Zero-point isotope shift between ²⁰⁵Tl¹²C and ²⁰⁵Tl¹³C

The ⁴Σ⁻ state of ²⁰⁵Tl¹²C, not rotating and with electron spin ignored, is modelled in cm⁻¹ on the whole line by

H = −2.14135 d²/dx² + V, V = 22300y² − 1100y³ + 1200y⁴ − 400y⁵, y = 1 − e⁻ˣ < 1.

Here x = 1.2(r − 2.282) for a bond length r in Å, and the reduced mass 11.3363 u gives the kinetic coefficient K = 2.14135. V was fitted to CCSD(T)/def2-TZVPP energies from 2.00 to 2.79 Å (rms error 1 cm⁻¹ about its unrounded minimum) and made to keep a single well outside that range; the rounded numbers define H.

For ²⁰⁵Tl¹³C (reduced mass 12.2276 u) V is the same and K = 1.98526. With E(K) the lowest eigenvalue, bound Δ = E(2.14135) − E(1.98526), and the rms spread of r in ²⁰⁵Tl¹²C. All claims are about this model, not about experiment.

Bounds, including derived ones and any figure marked "at least", are rounded outwards (lower ones down, upper ones up). Percentages of Δ come from the printed bounds, and ⟨V⟩ is the printed upper bound less the kinetic energy.

Sturm's theorem gives V ≥ 21982(y − 3×10⁻⁵)² − 0.01, a Morse curve, so at each K used below

E(K) ≥ 0.99997√(21982K) − K/4 − 0.01.

This is 216.40 for ²⁰⁵Tl¹²C and 208.38 for ²⁰⁵Tl¹³C. The state exp(−px − be⁻ˣ) has kinetic energy Kp/2. For ²⁰⁵Tl¹²C, p = 101.56 and b = 102.1 give 108.73775 and ⟨V⟩ ≈ 109.30639, so E ≤ 218.04414, with energy variance 1.020. For ²⁰⁵Tl¹³C, p = 105.46 and b = 106 give 104.68276 and ⟨V⟩ ≈ 105.28120, so E ≤ 209.96396, with energy variance 0.9532. From V ≥ 21900y², the next levels are at least 644.8 and 621. Temple's inequality subtracts 1.020/426.76 and 0.9532/411.04, leaving the lower bounds 218.04174 and 209.96164.

Subtracting gives 6.4 ≤ Δ ≤ 9.7 with the Morse bound. But H is linear in K, so E(K) is concave, and the slope Δ/0.15609 lies between those of chords reaching a distance h further out on either side, to fictitious masses. Errors in E are then multiplied by 0.15609/h, while curvature costs more as h grows. With h = 0.3, the Morse formula gives E(2.44135) ≥ 231.03 and E(1.68526) ≥ 192.03, so

(231.03 − 218.04414)/0.3 ≤ Δ/0.15609 ≤ (209.96396 − 192.03)/0.3, or 6.7 ≤ Δ ≤ 9.4.

The table repeats this with three grades of bound on E, each also calculated at the fictitious masses. The last multiplies the trial state by a sextic in y (5 ms per mass), which gives [218.0433917, 218.0433918] and [209.9632348, 209.9632349] for the two real ones.

Δ from | Morse | Temple | Temple, 7 functions
subtraction | [6.4, 9.7] | [8.0777, 8.0825] | [8.0801568, 8.0801570]
h = 1 | [6.8, 9.9] | [7.1, 9.7] | [7.1, 9.7]
h = 0.3 | [6.7, 9.4] | [7.66, 8.58] | [7.66, 8.58]
h = 0.08 | [4.5, 11.4] | [7.85, 8.33] | [7.85, 8.33]
h = 0.02 | [−5, 21] | [7.89, 8.28] | [7.91, 8.26]
h = 0.004 | [−57, 71] | [7.83, 8.33] | [7.92, 8.25]

With the Morse bound, chords at h = 0.3 narrow the width from 41% of Δ to 33%. With Temple's, subtraction (0.059% of Δ) beats the best chords (4.8%, at h = 0.02). With 7 functions, subtraction (2.5×10⁻⁶% of Δ) beats the best chords (4.1%, at h = 0.004). The table's best ends give 8.0801568 ≤ Δ ≤ 8.0801570 cm⁻¹. The harmonic rule √22300·(√2.14135 − √1.98526) = 8.11509 is too high by at least 0.034; less the Morse term 0.15609/4 it is 8.07607, too low by at least 0.0040.

The slope dE/dK is ⟨−d²/dx²⟩. Chords to K = 2.14135 ± 0.002, with 11 functions, put it between 50.788 and 50.813, so Heisenberg's inequality gives Var x ≥ 1/(4·50.813). In the other direction, the sum rule Σₙ(Eₙ − E₀)|x₀ₙ|² = 2.14135 gives Var x ≤ 2.14135/(E₁ − E₀). From V ≥ 21900y², E₂ ≥ 1069, and Lehmann's method with 10 functions proves E₁ − E₀ ≥ 432.768. Dividing by the scale 1.2 Å⁻¹, the rms spread of r in ²⁰⁵Tl¹²C lies in [5.845, 5.862] pm. A grid solution has 5.854 pm, with 0.54% of the sum rule beyond n = 1 (both uncertified). The harmonic value 5.8331 pm is too low by at least 0.011 pm.

Gaps and ratios use the printed bounds unless stated. Intermediate decimals and uncertified values are each rounded from full precision.